A lower bound on the ²P° energy of Hf⁶³⁺, starting from three moments of the distance between electrons

In Hf⁶³⁺, N = 9 electrons move around a fixed nucleus of charge Z = 72. In atomic units their nonrelativistic Hamiltonian is H = Σ h_i + Σ 1/r_ij, with h = −½∇² − Z/r and the second sum over the 36 pairs. We bound E, the lowest energy with total spin S = 1/2, orbital angular momentum L = 1 and odd parity, in the continuum and not just in a basis set. H conserves those and the z components of S and L, so we fix them all. States and levels of H always mean those of this sector. Working is shown rounded, but the final bounds have been verified in interval arithmetic from the exact integrals. Bounds on E are rounded outwards, and the windows between them come from the printed numbers. Some other working uses unrounded values, so its last digits may not match, and a number printed as zero may only be small.

Shells and pairs
The levels of h are −Z²/2n², which is −2592 for the K shell (1s) and −648 for the L shell (2s and 2p). Call everything orthogonal to them external, or X. There h ≥ −Z²/18 = −288. The lowest occupation of the shells is K²L⁷, with a one-electron energy of −(15/8)Z² = −9720. Its only ²P° term comes from the configuration 1s² 2s² 2p⁵.

The mean of any function of r₁₂ in a pair state is a combination of the direct and exchange radial integrals F^k and G^k of its k-th Legendre component. For Z = 1 these are:
integral | r₁₂ | 1/r₁₂ | 1/r₁₂²
F⁰(1s,1s) | 35/16 | 5/8 | 2/3
F⁰(1s,2s) | 1007/162 | 17/81 | 0.09007
G⁰(1s,2s) | −896/19683 | 16/729 | 512/10935
F⁰(1s,2p) | 2549/486 | 59/243 | 0.08833
G¹(1s,2p) | −896/2187 | 112/2187 | 256/3645
F⁰(2s,2s) | 2167/256 | 77/512 | 4/105
F⁰(2s,2p) | 2001/256 | 83/512 | 17/420
G¹(2s,2p) | −837/256 | 45/512 | 3/56
F⁰(2p,2p) | 1815/256 | 93/512 | 11/210
F²(2p,2p) | −165/256 | 45/512 | 2/21

They scale as 1/Z, Z and Z². Here are the pair states at Z = 72, with the mean number of pairs that the ²P° term has in each.
pair | number | integrals | ⟨r₁₂⟩ | ⟨1/r₁₂⟩ | ⟨1/r₁₂²⟩
1s² ¹S | 1 | F⁰ | 0.03038 | 45.00 | 3456
1s2s ¹S | 1 | F⁰ + G⁰ | 0.08570 | 16.69 | 709.6
1s2s ³S | 3 | F⁰ − G⁰ | 0.08697 | 13.53 | 224.2
1s2p ¹P° | 5/2 | F⁰ + (1/3)G¹ | 0.07095 | 18.71 | 579.3
1s2p ³P° | 15/2 | F⁰ − (1/3)G¹ | 0.07474 | 16.25 | 336.5
2s² ¹S | 1 | F⁰ | 0.1176 | 10.83 | 197.5
2s2p ¹P° | 5/2 | F⁰ + (1/3)G¹ | 0.09342 | 13.78 | 302.4
2s2p ³P° | 15/2 | F⁰ − (1/3)G¹ | 0.1237 | 9.562 | 117.3
2p² ¹S | 2/3 | F⁰ + (2/5)F² | 0.09489 | 15.61 | 469.0
2p² ³P | 6 | F⁰ − (1/5)F² | 0.1003 | 11.81 | 172.8
2p² ¹D | 10/3 | F⁰ + (1/25)F² | 0.09811 | 13.33 | 291.3
The pairs 2s² ¹S and 2p² ¹S have the same symmetry. The element between them, −G¹(2s,2p)/√3, is 0.02622 for r₁₂ and −3.654 for 1/r₁₂.

The upper bound
Summed over the pairs, the repulsion is 45.00 + 16.69 + 3·13.53 + (5/2)·18.71 + (15/2)·16.25 + 10.83 + (5/2)·13.78 + (15/2)·9.562 + (2/3)·15.61 + 6·11.81 + (10/3)·13.33 = 514, so the hydrogenic state has the energy −9206. With Z − q in place of Z in its orbitals, it has −(15/8)(Z² − q²) + 7.134(Z − q). That is least at q = 1.90, and gives E ≤ −9213. Hydrogenic orbitals with the separate charges 71.6 for 1s, 69.9 for 2s and 68.4 for 2p, made orthogonal in order of n, give E ≤ −9216.

A first lower bound
Bazley's inequality says that 1/r₁₂ ≥ Π(Π r₁₂ Π)⁻¹Π for any projector Π on pair states. For each pair we may choose Π according to where the other electrons are, since that commutes with everything that acts on the pair. Take Π to project on the KK, KL or LL pair states, whichever makes the number of K electrons 2. The resulting Hamiltonian conserves the occupation of the shells. With two K electrons, each pair within the K and L shells keeps a repulsion of 1/⟨r₁₂⟩. The exception is 2s² ¹S with 2p² ¹S, whose 2 × 2 matrix has to be inverted. That gives them 9.064 and 11.23, with −2.504 between them. All other pairs keep nothing.

In K²L⁷ the repulsion kept is 32.91 + 11.67 + 3·11.50 + (5/2)·14.09 + (15/2)·13.38 + 9.064 + (5/2)·10.70 + (15/2)·8.084 + (2/3)·11.23 + 6·9.974 + (10/3)·10.19 = 412, which gives an energy of −9308. In K²L⁶X, the K and L electrons must have spin 0 or 1. Of such terms, 1s² 2s² 2p⁴ ³P keeps the least repulsion, 32.91 + 11.67 + 3·11.50 + 2·14.09 + 6·13.38 + 9.064 + 2·10.70 + 6·8.084 + (1/3)·11.23 + 4·9.974 + (5/3)·10.19 = 327. In the same way, each other occupation that occurs in the sector has a floor under its energy.
occupation | one-electron energy ≥ | lowest term | repulsion kept | floor
K²L⁶X | −9360 | 1s² 2s² 2p⁴ ³P | 327 | −9033
K²L⁵X² | −9000 | 1s² 2s² 2p³ ⁴S° | 252 | −8748
KL⁷X | −7416 | – | 0 | −7416
KL⁶X² | −7056 | – | 0 | −7056
L⁸X | −5472 | – | 0 | −5472
L⁷X² | −5112 | – | 0 | −5112
Of the remaining occupations that symmetry doesn't rule out, K²L⁴X³ has the lowest floor, −8453.
Every floor is higher, so E ≥ −9308.

Spending the spare energy
The other occupations have energy to spare, and we can trade it for more repulsion in the lowest one. Write V = 1/r₁₂, W = Π(Π r₁₂ Π)⁻¹Π and Q = 1 − Π. Bazley's inequality loses Δ = ΠVΠ − W. For any operator Y, expanding (1 − r₁₂Y)†V(1 − r₁₂Y) ≥ 0 gives V ≥ Y + Y† − Y†r₁₂Y. With Y = (1 − τ)W + τVΠ, that is V ≥ ΠVΠ − (1 − τ)²Δ + τ(QVΠ + ΠVQ). The last term takes the pair out of Π, and we remove it by completing a square with any κ > 0:
V ≥ ΠVΠ − (1 − τ)²Δ − τ²σ²/κ − κQ, where σ² = ΠV²Π − (ΠVΠ)².
The best τ is Δκ/(Δκ + σ²), which recovers τΔ. In return, a pair that is outside Π now attracts with strength κ. We use this only where the other electrons' shells are those of K²L⁷ less a pair in Π, with its own κ and τ for KK, KL and LL pairs, and keep Bazley's inequality elsewhere.

For example, 1s2p ³P° has Δ = 16.25 − 1/0.07474 = 2.87 and σ² = 336.5 − 16.25² = 72.4. For small κ a class of pairs recovers about κΔ²/σ². Q can be divided as well. Let a pair with both electrons external pay κ′ in place of κ. If σ′² is the share of σ² that comes from such states, then σ²/κ becomes (σ² − σ′²)/κ + σ′²/κ′. Finding σ′² takes further exact integrals, beyond the three moments. Summed over the pairs:
pairs | Δ | σ² | σ′² | Δ²/σ²
KK | 12.1 | 1431 | 993 | 0.10
KL | 44.2 | 1670 | 619 | 1.2
LL | 45.0 | 1261 | 719 | 1.6

Each other occupation pays for every pair whose removal leaves the same shells as removing a pair from K²L⁷. Its spare energy, the height of its floor above −9308, has to cover both that payment and the gain in the bound.
occupation | spare energy | payment
K²L⁶X | 275 | 2κ_KL + 6κ_LL
K²L⁵X² | 559 | κ′_LL
KL⁷X | 1892 | κ_KK + 7κ_KL
KL⁶X² | 2252 | κ′_KL
L⁸X | 3836 | 8κ_KK
L⁷X² | 4196 | κ′_KK

The occupation with the least to spare for each payment is K²L⁶X. A unit of its spare energy buys at first 1.2/2 = 0.59 from KL pairs or 1.6/6 = 0.27 from LL pairs, if κ′ = κ. It pays nothing for KK pairs, so only the other occupations limit κ_KK. We optimize the prices in several forms, to two digits, and note which occupation has the least left over.
form | κ_KK | κ_KL | κ_LL | κ′_KK | κ′_KL | κ′_LL | least left over | gain
all equal | 28 | 28 | 28 | 28 | 28 | 28 | K²L⁶X | 44
only KK pairs | 470 | 0 | 0 | 470 | 0 | 0 | L⁸X | 10
only KK and KL pairs | 470 | 110 | 0 | 470 | 110 | 0 | K²L⁶X | 43
only KK and LL pairs | 470 | 0 | 39 | 470 | 0 | 39 | K²L⁶X | 36
κ′ = κ in each class | 470 | 56 | 18 | 470 | 56 | 18 | K²L⁶X | 54
all free | 470 | 49 | 18 | 4100 | 2100 | 490 | K²L⁶X | 67

The proof
KK pairs: σ²/κ is 438/470 + 993/4100 = 1.17, so take τ = 0.91 ≈ 12.1/(12.1 + 1.17). The loss is 0.09²·12.1 + 0.91²·1.17 = 1.07.
KL pairs: σ²/κ is 1051/49 + 619/2100 = 21.7, so take τ = 0.67 ≈ 44.2/(44.2 + 21.7). The loss is 0.33²·44.2 + 0.67²·21.7 = 14.6.
LL pairs: σ²/κ is 542/18 + 719/490 = 31.6, so take τ = 0.59 ≈ 45.0/(45.0 + 31.6). The loss is 0.41²·45.0 + 0.59²·31.6 = 18.5.
So K²L⁷ keeps a repulsion of 514 − 35 = 479, for an energy of −9241. After paying, the lowest other floors are −9033 − 2·49 − 6·18 = −9239 for K²L⁶X, −8748 − 490 = −9238 for K²L⁵X² and −5472 − 8·470 = −9232 for L⁸X.

Result
−9241 ≤ E ≤ −9216. The window of 25 is 4.9% of the hydrogenic state's repulsion, where Bazley's inequality alone left 92.